Free energy of the three-species Widom–Rowlinson gas on the square-kagome lattice

The infinite square-kagome lattice has sites A to F in each cell (x,y). The bonds are A–B, A–C, A–D, A–F(0,−1), B–C(1,0), B–E, B–F(0,−1), C–D, C–E(−1,0), D–E, D–F, E–F and their translates, where a bare letter means cell 0. Each site is empty (0, with n = 0) or holds a particle a, b or c (n = 1). cᵢⱼ is 1 for two particles of different species and otherwise 0. The Boltzmann weight has a factor (1 − cᵢⱼ) for each bond and 5^nᵢ for each site. Z sums these weights on a box of N sites with free boundaries. Bound p = lim (ln Z)/N, which is −βf per site.

Bounds are rounded outwards (lower ones down, upper ones up), and the gaps between them come from the printed numbers.

Give the states 0, a, b, c independent probabilities (1/6, 5/6, 0, 0) on every site, which breaks no exclusion. By Gibbs–Bogoliubov, p is at least any state's entropy plus its mean log weight, here 0.4506 + (5/6) ln 5, so p ≥ 1.7917.

Order the sites by y, then x, then letter, and write the weight as a product of one factor W per site, which depends on that site and on a few earlier ones, its shield. Summing over the last site turns its W into a number R(shield), and so on backwards, so each site multiplies Z by between min R and max R. Moving a positive factor from some sites in one W to their translates in another leaves p unchanged, and can make R more even. Each site is numbered 0, and its shield 1, 2, … is the first k of its list, but always includes those before the semicolon, with which it interacts.
A: F(0,−1); B(−1,0), E(−1,0), F(1,−1), F(−1,0), F(2,−1)
B: A, F(0,−1); F(1,−1), B(−1,0), E(−1,0), F(2,−1)
C: A, E(−1,0), B(−1,0); B, F(1,−1), F(−1,0)
D: C, A; B, F(1,−1), F(−1,0), F(2,−1)
E: D, B; F(1,−1), F(−1,0), F(2,−1), F(−2,0)
F: E, D; F(−1,0), F(1,−1), F(−2,0), B
Shield states are listed up to permuting the species. States that break an exclusion within the shield cannot occur, and are left out.

With nothing moved, only the sites that interact with site 0 matter.
A: W = (1 − c₀₁) · 5^n₀, so R(0) = 1 + 3×5 = 16, R(a) = 1 + 5 = 6.
B: With the exclusion already obeyed on 1–2, W = (1 − c₀₁)(1 − c₀₂) · 5^n₀, so R(00) = 1 + 3×5 = 16, R(0a) = R(a0) = R(aa) = 1 + 5 = 6.
C: With the exclusion already obeyed on 2–3, W = (1 − c₀₁)(1 − c₀₂)(1 − c₀₃) · 5^n₀, so R(000) = 1 + 3×5 = 16, R(a0b) = R(ab0) = R(abb) = 1, and otherwise R = 6.
D: With the exclusion already obeyed on 1–2, W = (1 − c₀₁)(1 − c₀₂) · 5^n₀, so R(00) = 1 + 3×5 = 16, R(0a) = R(a0) = R(aa) = 1 + 5 = 6.
E: W = (1 − c₀₁)(1 − c₀₂) · 5^n₀, so R(00) = 1 + 3×5 = 16, R(0a) = R(a0) = R(aa) = 1 + 5 = 6, R(ab) = 1.
F: With the exclusion already obeyed on 1–2, W = (1 − c₀₁)(1 − c₀₂) · 5^n₀, so R(00) = 1 + 3×5 = 16, R(0a) = R(a0) = R(aa) = 1 + 5 = 6.
Hence 6 × 6 × 1 × 6 × 1 × 6 ≤ e^(6p) ≤ 16 × 16 × 16 × 16 × 16 × 16, and 1.194 ≤ p ≤ 2.773.

At k = 1, move factors from 1 of B to 0 of A; 2 of B to 0 of F; 1 of C to 0 of A; 1 of D to 0 of C; 2 of E to 0 of B; 2 of F to 0 of D; 1 of F to 0 of E and 1,2 of B to 0,1 of A.
A: W = (1 − c₀₁) · 5^n₀ · (1/3)^(n₀ − n₀n₁) · (2/5)^n₀, and R = 1 + 3×2/3 = 3 always.
B: With the exclusion already obeyed on 1–2, W = (1 − c₀₁)(1 − c₀₂) · 5^n₀ · 3^(n₁ − n₁n₂ + n₂) · (2/5)^n₀, so R(00) = 1 + 3×2 = 7, R(0a) = R(a0) = R(aa) = 3 + 6 = 9.
C: With the exclusion already obeyed on 2–3, W = (1 − c₀₁)(1 − c₀₂)(1 − c₀₃) · 5^n₀ · (5/2)^(−n₀ + n₁), so R(000) = 1 + 3×2 = 7, R(00a) = R(0a0) = R(0aa) = 1 + 2 = 3, R(a0b) = R(ab0) = R(abb) = 5/2, and otherwise R = 15/2.
D: With the exclusion already obeyed on 1–2, W = (1 − c₀₁)(1 − c₀₂) · 5^n₀ · (5/2)^n₁ · (2/3)^n₀, so R(00) = 1 + 3×10/3 = 11, R(0a) = 1 + 10/3 = 13/3, R(a0) = R(aa) = 5/2 + 25/3 = 65/6.
E: W = (1 − c₀₁)(1 − c₀₂) · 5^n₀ · (5/2)^n₂ · (2/3)^n₀, so R(00) = 1 + 3×10/3 = 11, R(0a) = R(aa) = 5/2 + 25/3 = 65/6, R(a0) = 1 + 10/3 = 13/3, R(ab) = 5/2.
F: With the exclusion already obeyed on 1–2, W = (1 − c₀₁)(1 − c₀₂) · 5^n₀ · (1/3)^n₀ · (3/2)^(n₁ + n₂), so R(00) = R(aa) = 1 + 3×5/3 = 6, R(0a) = R(a0) = 3/2 + 5/2 = 4.
Hence 3 × 7 × 5/2 × 13/3 × 5/2 × 4 ≤ e^(6p) ≤ 3 × 9 × 15/2 × 11 × 11 × 6, and 1.288 ≤ p ≤ 1.984.

Next, arbitrary moved factors are optimized for each side separately, the lower one by a local search, which tries breaking the symmetry only up to k = 5. The upper bound is then the Markov entropy decomposition, which replaces the entropy per site by that of a site given its shield. Gaps are relative to Δ ≈ 1.80, the midpoint of the best bounds.
k | shield states | p ≥ | p ≤ | gap/Δ | time
1 | 30 | 1.792 | 1.888 | 5.3% | 0.3 s
2 | 33 | 1.792 | 1.885 | 5.2% | 0.3 s
3 | 68 | 1.792 | 1.828 | 2.0% | 0.3 s
4 | 208 | 1.792 | 1.812 | 1.1% | 0.6 s
5 | 658 | 1.792 | 1.804 | 0.67% | 2 s
6 | 2,226 | 1.7928 | 1.7994 | 0.37% | 4 s

The table's best lower bound uses factors that break the symmetry as the product state does. The symmetric ones found give only 1.708. The Bethe approximation, 1.7932, is not excluded by the bounds. At k = 4, the upper bound is 2.773 with nothing moved, 1.996 with one-site factors, 1.833 with pairs and 1.812 with triples, as with all factors.

The local distribution that attains the k = 6 upper bound has, uncertified, ⟨nᵢ⟩ = 0.808, against 0.833 in the product state. With the weight 5^(nᵢ) changed to w^(nᵢ), w = 4 gives p ≤ 1.6250 and w = 25/4 gives p ≤ 1.9846. As p is convex in ln w, with slope ⟨nᵢ⟩, chords to p ≥ 1.7928 prove 0.75 ≤ ⟨nᵢ⟩ ≤ 0.86, averaged over sites. For the entropy s = p − ⟨nᵢ⟩ ln(5) that means 0.40 ≤ s ≤ 0.60, out of ln 4 = 1.386.